Gap of a frustration-free condensate with 3 modes

N bosons with annihilators a, b, c have the Hamiltonian H/N, where H = B₁†B₁ + B₂†B₂ + B₃†B₃ + 2B₄†B₄ + 2B₅†B₅ + 2B₆†B₆ and
B₁ = a² − ab
B₂ = a² − c²
B₃ = ab − b²
B₄ = ab − bc
B₅ = ab − c²
B₆ = ac − bc
Bound the least nonzero level Δ as N → ∞.

All bounds are rounded outwards (lower ones down, upper ones up). The percentage width comes from the printed bounds.

H is a sum of positive terms hᵢⱼ, one for each pair of particles. On monomials in the creation operators it acts by differentiation, and is an integer matrix. Two particles: H = [[4,−1,0,0,0,−2], [−2,6,0,−2,−2,−4], [0,0,2,0,−2,0], [0,−1,0,2,0,0], [0,−2,−2,0,4,0], [−2,−2,0,0,0,6]] on a²,ab,ac,b²,bc,c². So a pair term has norm at most 9.432.

Upper bounds. A condensate φ on which every B vanishes has zero energy. Move one boson to an eigenvector of the weighted sum of ∇B∇Bᵀ/|φ|². That state is an eigenstate of H/N up to an error of order 1/√N, so each nonzero eigenvalue x is at least Δ. For example, by amplitudes a:b:c,
1:1:1 has [[12,−2,−10], [−2,6,−4], [−10,−4,14]]/3, x(3x² − 32x + 68) = 0, so Δ ≤ (16 − 2√13)/3 ≤ 2.92964.

Lower bounds. H² sums products of pair terms that coincide (≥ 0), share one particle (T) or are disjoint (R ≥ 0). If T + tR ≥ κH for n particles and some fixed t, averaging over the n-subsets of N particles gives T + tR(n − 3)/(N − 3) ≥ κH(N − 2)/(n − 2). For large N the left side is at most H², so Δ ≥ κ/(n − 2). For n = 3, κ is the least generalized eigenvalue away from the zero mode. On the class of connected states on which H acts:
a³,a²b,a²c,ab²,abc,ac²,b³,b²c,bc²,c³: H = [[12,−2,0,0,0,−2,0,0,0,0], [−6,16,0,−4,−2,−4,0,0,−2,0], [0,0,8,0,−3,0,0,0,0,−6], [0,−4,0,14,0,0,−6,−4,−4,0], [0,−4,−6,0,12,0,0,−6,−4,−12], [−6,−4,0,0,0,10,0,0,−4,0], [0,0,0,−2,0,0,6,0,0,0], [0,0,0,−4,−3,0,0,10,0,0], [0,−2,0,−4,−2,−4,0,0,14,0], [0,0,−2,0,−2,0,0,0,0,18]], T = [[102,−36,0,6,2,−20,0,0,12,0], [−108,186,4,−84,−32,−40,18,24,−4,24], [0,4,56,0,−30,0,0,16,8,−72], [18,−84,0,146,22,28,−72,−56,−60,0], [12,−64,−60,44,136,16,0,−92,−56,−192], [−60,−40,0,28,8,80,0,0,−64,0], [0,6,0,−24,0,0,30,4,4,0], [0,24,16,−56,−46,0,12,80,16,24], [36,−4,8,−60,−28,−64,12,16,144,0], [0,8,−24,0,−32,0,0,8,0,216]], κ = 1.945
So Δ ≥ 1.94.

Lower bounds on Δ as n grows. Knabe's version uses only the n-particle gap ε and the pair term's norm, and the other columns are κ/(n − 2):
n | largest matrix | gap ε of H ≥ | Knabe (ε − 9.432)/(n − 2) | t = 0 | t = 1 | t = 100 | seconds
3 | 10 | 3.686 | none | 1.94 | 1.94 | 1.94 | 0.02
4 | 15 | 7.48 | none | 2.12 | 2.38 | 2.913 | 0.03
5 | 21 | 10.85 | 0.472 | 2.21 | 2.54 | 2.9220 | 0.02
7 | 36 | 16.84 | 1.4816 | 2.28 | 2.69 | 2.9259 | 0.03
10 | 66 | 25.7 | 2.0335 | 2.31 | 2.77 | 2.9275 | 0.05
15 | 136 | 40.38 | 2.38 | 2.33 | 2.835 | 2.9284 | 0.09
25 | 351 | 69.71 | 2.62 | 2.35 | 2.875 | 2.92895 | 0.6

So 2.92895 ≤ Δ ≤ 2.92964, a width of 0.024% of the upper bound. A worst state (uncertified) at n = 25, t = 100 has mean composition 33:35:32%, against 33:33:33% (100% in all before rounding) for the best condensate above.